A sum of squares for six Pauli strings on three qubits

Each site has a spin ½ with Pauli matrices X, Y, Z, and a string is a product of these. Enclose the lowest eigenvalue E₀ of
  (a) H = 4X₁ + 3Z₁X₂ + 3Z₁Z₂ − Z₁Y₂ + 4Y₁Y₃ − Z₁X₂Z₃
  (b) H = 4X₁ − 4Z₁X₂ − Z₁Z₂ − 3Z₁Y₂ + 2Y₁Y₃ + Z₁X₂Z₃
  (c) H = 2X₁ − Z₁X₂ − 2Z₁Z₂ + Z₁Y₂ − Y₁Y₃ − Z₁X₂Z₃

Bounds are rounded outwards (lower ones down, upper ones up). Unless stated otherwise, percentages come from the rounded numbers as printed.

(a) Giving each term its own lowest eigenvalue, E₀ ≥ −16. The aim is to write the energy as a constant plus squares A†A, whose means cannot be negative. In A†A, two strings with real coefficients leave a cross term only if they commute, and a relative factor i reverses that. Take
  A₁ = 12 + 7X₁ + 6Z₁X₂ + 5Z₁Z₂ − 2Z₁Y₂ + 8Y₁Y₃
    A₁² = 322 + 168X₁ + 144Z₁X₂ + 120Z₁Z₂ − 48Z₁Y₂ + 192Y₁Y₃
  A₂ = 1 + 3X₁ − iY₁Z₂ + 2iY₁X₂Z₃
    A₂†A₂ = 15 + 6X₁ + 6Z₁Z₂ − 12Z₁X₂Z₃
Let W = A₁² + 4A₂†A₂, and compare it with the energy term by term:
operator | coefficient in W | in 48H
X₁ | 168 + 4·6 = 192 | 192
Z₁X₂ | 144 | 144
Z₁Z₂ | 120 + 4·6 = 144 | 144
Z₁Y₂ | −48 | −48
Y₁Y₃ | 192 | 192
Z₁X₂Z₃ | 4·(−12) = −48 | −48
1 | 322 + 4·15 = 382 | 0
So 48H = W − 382. As ⟨W⟩ ≥ 0, E₀ ≥ −191/24 ≥ −7.9584.

For an upper bound, take the state (unnormalized, with Z = 1 on ↑):
  2|↑↑↑⟩ − |↑↑↓⟩ + 3|↑↓↑⟩ − 2|↑↓↓⟩ − |↓↑↑⟩ + 6|↓↑↓⟩ − |↓↓↑⟩ + 4|↓↓↓⟩ on sites 1, 2 and 3, with ⟨X₁⟩ = −19/36, ⟨Y₁Y₃⟩ = −7/12, ⟨Z₁X₂⟩ = −17/36, ⟨Z₁Y₂⟩ = 0, ⟨Z₁Z₂⟩ = −7/18, ⟨Z₁X₂Z₃⟩ = 3/4
This gives ⟨H⟩ = 4·(−19/36) + 3·(−17/36) + 3·(−7/18) + 4·(−7/12) − 3/4 = −70/9 ≤ −7.7777.

Hence −7.9584 ≤ E₀ ≤ −7.7777, a gap of 2.3% of the trial energy's depth below the spectrum's mean (at 0). Numerically (uncertified) E₀ ≈ −7.8740, so the upper bound has 53% of the slack. Of the unrounded lower bound's slack in the ground state, in shares rounded to add up, the squares in turn hold 48%, 52%.

(b) Term by term, E₀ ≥ −15. Take
  A₁ = 6 − 10Z₁X₂ + 4iZ₂ − iY₂ − 5iY₁X₂ + 3iX₁X₂Y₃
    A₁†A₁ = 187 − 120Z₁X₂ − 80Z₁Y₂ − 20Z₁Z₂ + 100X₁ + 60Y₁Y₃
  A₂ = 3 + 4Z₁X₂Z₃ − iZ₂Z₃ + iY₂Z₃ + 2iY₁X₂Z₃
    A₂†A₂ = 31 + 24Z₁X₂Z₃ − 8Z₁Y₂ − 8Z₁Z₂ + 16X₁
Let W = 4A₁†A₁ + 5A₂†A₂:
operator | in W | in 120H
X₁ | 4·100 + 5·16 = 480 | 480
Z₁X₂ | 4·(−120) = −480 | −480
Z₁Z₂ | 4·(−20) + 5·(−8) = −120 | −120
Z₁Y₂ | 4·(−80) + 5·(−8) = −360 | −360
Y₁Y₃ | 4·60 = 240 | 240
Z₁X₂Z₃ | 5·24 = 120 | 120
1 | 4·187 + 5·31 = 903 | 0
So 120H = W − 903. Thus E₀ ≥ −7.525.

For an upper bound, take the state:
  i|↑↑↑⟩ + 6|↑↑↓⟩ + (4 + 3i)|↑↓↓⟩ + (−1 − i)|↓↑↑⟩ + (−2 + i)|↓↑↓⟩ − |↓↓↑⟩ − 2i|↓↓↓⟩ on sites 1, 2 and 3, with ⟨X₁⟩ = −19/37, ⟨Y₁Y₃⟩ = −11/37, ⟨Z₁X₂⟩ = 25/37, ⟨Z₁Y₂⟩ = 15/37, ⟨Z₁Z₂⟩ = 5/37, ⟨Z₁X₂Z₃⟩ = −27/37
This gives ⟨H⟩ = 4·(−19/37) − 4·(25/37) − 5/37 − 3·(15/37) + 2·(−11/37) − 27/37 = −275/37 ≤ −7.4324.

Hence −7.525 ≤ E₀ ≤ −7.4324, a gap of 1.2% of the trial energy's depth below the spectrum's mean (at 0). Numerically E₀ ≈ −7.4796, so the upper bound has 51% of the slack. The squares hold 44%, 56%.

(c) Term by term, E₀ ≥ −8. Take
  A₁ = 2 − 4Z₁X₂ − iZ₂ − 2iY₂ − 2iY₁X₂ − 2iX₁X₂Y₃
    A₁†A₁ = 33 − 16Z₁X₂ + 8Z₁Y₂ − 16Z₁Z₂ + 16X₁ − 16Y₁Y₃
  A₂ = 2 − 4Z₁X₂Z₃ − iZ₂Z₃ − 2iY₂Z₃ − 2iY₁X₂Z₃
    A₂†A₂ = 29 − 16Z₁X₂Z₃ + 8Z₁Y₂ − 16Z₁Z₂ + 16X₁
Let W = A₁†A₁ + A₂†A₂:
operator | in W | in 16H
X₁ | 16 + 16 = 32 | 32
Z₁X₂ | −16 | −16
Z₁Z₂ | −16 − 16 = −32 | −32
Z₁Y₂ | 8 + 8 = 16 | 16
Y₁Y₃ | −16 | −16
Z₁X₂Z₃ | −16 | −16
1 | 33 + 29 = 62 | 0
So 16H = W − 62. Thus E₀ ≥ −31/8 = −3.875.

For an upper bound, take the state:
  7|↑↑↑⟩ + (3 − i)|↑↓↑⟩ + |↑↓↓⟩ − 2|↓↑↑⟩ − |↓↑↓⟩ − 3|↓↓↓⟩ on sites 1, 2 and 3, with ⟨X₁⟩ = −17/37, ⟨Y₁Y₃⟩ = 16/37, ⟨Z₁X₂⟩ = 18/37, ⟨Z₁Y₂⟩ = −7/37, ⟨Z₁Z₂⟩ = 21/37, ⟨Z₁X₂Z₃⟩ = 24/37
This gives ⟨H⟩ = 2·(−17/37) − 18/37 − 2·(21/37) − 7/37 − 16/37 − 24/37 = −141/37 ≤ −3.8108.

Hence −3.875 ≤ E₀ ≤ −3.8108, a gap of 1.7% of the trial energy's depth below the spectrum's mean (at 0). Numerically E₀ ≈ −3.8508, so the upper bound has 62% of the slack. The squares hold 30%, 70%.